Rotational levels of ⁸⁸Sr¹²⁷I up to J = 80

For the ²Σ⁺ state of ⁸⁸Sr¹²⁷I, with electron spin ignored, let ρ = r/(3.036 Å) > 0 be the scaled bond length and z = 1 − 1/ρ. At rotational quantum number J, in cm⁻¹,

H_J = 0.03522(−d²/dρ² + J(J + 1)/ρ²) + V, V = 191400z² − 242000z³ − 133000z⁴ + 348000z⁵ + 14000000z⁶.

The constant B = 0.03522 belongs to the reduced mass 51.932 u. V was fitted to CCSD(T)/def2-TZVPP energies from 2.74 to 3.38 Å (rms error 0.5 cm⁻¹ about its unrounded minimum) and made to keep a single well outside that range; the rounded numbers define H_J.

Bound the lowest eigenvalue E(J) for J ≤ 80, and the rotational constant B₀ = 0.03522⟨1/ρ²⟩ of the J = 0 state. All claims are about this model, not about experiment.

Bounds, including the coefficients of linear ones, the range of B₀'s percentage change and any figure marked "at least", are rounded outwards (lower ones down, upper ones up). Gaps and percentages come from the printed numbers.

By Sturm's theorem V ≥ 160080(z − 0.00016)² − 0.03 for all z < 1. The right side is Kratzer's potential, 160080/ρ² − 320108.8/ρ + 160028.7. Its 1/ρ² term joins the centrifugal one, leaving a Coulomb problem at any J. With g = 160080/0.03522 = 4545144.80 and n = ½ + √(g + (J + ½)²),

E(J) ≥ 160080·0.99984²·(1 − g/n²) − 0.03.

At J = 0, n = 2132.434580 and E ≥ 75.0; at J = 80, n = 2133.953785 and E ≥ 302.6. The curve 160000(z − 0.0003)² − 1, also under V and with its own g = 4542873.37, gives a lower bound β on the next level when n is raised by 1.

Trial functions ρ^p exp(−bρ) have rational moments. For J = 0 take p = 2331.95 and b = 2330, so that (4663.9 − k)⟨zᵏ⁺¹⟩ = (3.9 − 2k)⟨zᵏ⟩ + k⟨zᵏ⁻¹⟩ and ⟨z⟩ = 0.000836, ⟨z²⟩ = 0.000214800, ⟨z³⟩ = 3.54×10⁻⁷, ⟨z⁴⟩ = 1.38×10⁻⁷, ⟨z⁵⟩ = 1.82×10⁻¹⁰ and ⟨z⁶⟩ = 1.48×10⁻¹⁰. The kinetic energy is 0.03522·2330²/4662.9 = 41.0058 and ⟨V⟩ = 41.1126 − 0.0857 − 0.0184 + 0.0001 + 0.0021. The sum ε, rounded up below, is an upper bound, and with the variance σ² Temple's lower bound is ε − σ²/(β − ε).

J | Kratzer's bound | p | b | ε | σ² | β | Temple's bound
0 | 75.0 | 2331.95 | 2330 | 82.017 | 3.44 | 223.8 | 81.992
20 | 89.7 | 2332.1 | 2330 | 96.787 | 3.45 | 238.5 | 96.761
40 | 132.6 | 2328.65 | 2326 | 139.676 | 3.46 | 281.4 | 139.651
60 | 203.6 | 2327.5 | 2324 | 210.647 | 3.46 | 352.2 | 210.622
80 | 302.6 | 2324.7 | 2320 | 309.638 | 3.48 | 451.1 | 309.612

At J = 80 the gap between the bounds, relative to the rotational energy 227.6, is 3.1% with Kratzer's curve (200 ms) and 0.011% with Temple's (70 ms, given β). Mixing in the powers ρ^(p−2) to ρ^(p+2) gives [309.630045, 309.630052], or 3.1×10⁻⁶% (4 ms, given β, p and b), and with ρ^(p−4) to ρ^(p+4) the gap is 4.4×10⁻⁷% (10 ms). Those nine functions give 82.009428 ≤ E(0) ≤ 82.009429, 96.779135 ≤ E(20) ≤ 96.779136, 139.668633 ≤ E(40) ≤ 139.668634, 210.639921 ≤ E(60) ≤ 210.639922 and 309.630050 ≤ E(80) ≤ 309.630051.

H_J is linear in λ = J(J + 1), so E is a minimum of linear functions and concave in λ. It lies above the chord from λ = 0 to 6480, and below the line given by the J = 0 trial function, whose ⟨1/ρ²⟩ is 4660²/(4663.9·4662.9). For all 81 values of J at once,

82.009 + 0.0351266λ ≤ E(J) ≤ 82.017 + 0.0351687λ.

At J = 40 (λ = 1640) this reads 139.616624 ≤ E ≤ 139.693668. The chord loses 0.052 there, against 7.1 for Kratzer's curve.

B₀ is the slope at λ = 0, so it lies between the slopes of the chords on either side. The operator is just as well defined for the unphysical λ = ±¼. Thirteen functions give E ≥ 82.00063680951 at λ = −¼, E ≤ 82.00942898299 at 0 and E ≥ 82.01822115564 at ¼, so 0.0351686906 ≤ B₀ ≤ 0.0351686940. Zero-point motion thus changes the rotational constant of ⁸⁸Sr¹²⁷I by −0.1457% to −0.1456%. Dunham's first-order estimate, with ω = 2√(0.03522·191400) and a₁ = −242000/191400 − 2, is B + 3B²(1 + a₁)/ω = 0.03516868418, too low by at least 6.4×10⁻⁹.

Concavity also makes the rigid rotor E(0) + B₀λ an upper bound. Its certified excess, beside the usual centrifugal estimate (0.03522²/191400)λ², is:

J | excess | estimate
20 | [0.0011420, 0.0011455] | 0.00114323
40 | [0.0174465, 0.0174542] | 0.0174311
60 | [0.086913, 0.086929] | 0.0868158
80 | [0.272492, 0.272517] | 0.272136

At J = 80 the estimate is too low by at least 0.00035.

Gaps and ratios use the printed bounds unless stated. Intermediate decimals and uncertified values are each rounded from full precision.